Two electrons in a triple well, in one dimension

Two electrons (ħ = m = 1) move in the continuum on the whole line, in the potential v(x) = −4.5/cosh²(x + 2.5) − 4/cosh²(x) − 4.5/cosh²(x − 2.5). They have the softened Coulomb repulsion w(r) = 1/√(r² + 1). E is the lowest singlet, and E′ the lowest triplet.

Bounds, including those on v and orbital energies, are rounded outwards (lower ones down, upper ones up). Tabulated gaps come from the printed numbers.

Cutting the line at ±6 with Neumann conditions can only lower E, and v ≥ −0.017 outside. With one or two electrons out there, their repulsion dropped and the rest bounded as below, the energy is at least −3.483 − 0.017 = −3.500 or −2 × 0.017 = −0.034. So a lower bound for |x| < 6 holds on the whole line, up to −3.500.

Inside the cuts, orbitals 1 to 3 have energies of at least −3.483, −3.423, −3.124. Dropping w gives E ≥ −2 × 3.483 = −6.966.

A preliminary trial state gives E ≤ −6.67. Bazley's inequality w ≥ P[P(w + c)⁻¹P]⁻¹P − c holds for any projection P and shift c > 0. If P keeps the orbital products with energy under the cutoff −6.67 + c, all others stay at or above −6.67, and a finite matrix gives the bound. For the orbitals (1,1) alone, ⟨w⟩ ≈ 0.509 would become 1/2.055 − 0.1 ≈ 0.387 at c = 0.1. The cutoff −6.57 keeps (1,1), (1,2), (1,3) and (2,2), where 1/(w + 0.1) ≈ [[2.055, 0, 0.216, −0.864], [0, 1.273, 0, 0], [0.216, 0, 1.754, −0.637], [−0.864, 0, −0.637, 2.173]]. From unrounded entries and orbital energies, H becomes [[−6.4806, 0, 0.0140, 0.2365], [0, −6.2193, 0, 0], [0.0140, 0, −6.0679, 0.1926], [0.2365, 0, 0.1926, −6.3341]], which gives −6.675. The final trial state's main configurations in the first eight orbitals have these uncertified weights.
orbitals | energy | in that matrix's lowest state | in the final trial state
(1,1) | −2 × 3.483 = −6.966 | 0.5711 | 0.5691
(2,2) | −2 × 3.423 = −6.846 | 0.3956 | 0.3978
(1,3) | −3.483 − 3.124 = −6.607 | 0.0333 | 0.0329
all others | – | under 0.0005 | 0.0002

Rayleigh–Ritz with walls at ±6 gives upper bounds, and gaps are relative to w's effect, 0.294.
c | cutoff | Neumann states | lower | upper | gap | time
0.1 | −6.57 | 4 | −6.6741 | −6.6720 | 0.71% | 40 ms
2 | −4.67 | 11 | −6.672397 | −6.672317 | 0.027% | 40 ms
5 | −1.67 | 36 | −6.6723787 | −6.6723728 | 0.0020% | 50 ms
So −6.6723787 ≤ E ≤ −6.6723728. Even without w, the enclosures of the orbital energies would leave a gap of 2.7×10⁻⁶. Removing one electron leaves one electron in [−3.48260, −3.48259], costing 3.1897728 to 3.1897887.

The same method encloses the other state.
state | bound without w (inside the cuts) | main orbitals and weight | lower | upper | minus E
lowest triplet | −6.906 | (1,2), 97% | −6.6689088 | −6.6689032 | [0.0034640, 0.0034755]

Other repulsions give:
w | E | E′ − E
0.1/√(r² + 1) | [−6.91958, −6.91957] | [0.03945, 0.03948]
0.25/√(r² + 1) | [−6.86595, −6.86593] | [0.02241, 0.02245]
0.5/√(r² + 1) | [−6.79459, −6.79458] | [0.01061, 0.01063]
1.5/√(r² + 1) | [−6.55890, −6.55888] | [0.00141, 0.00145]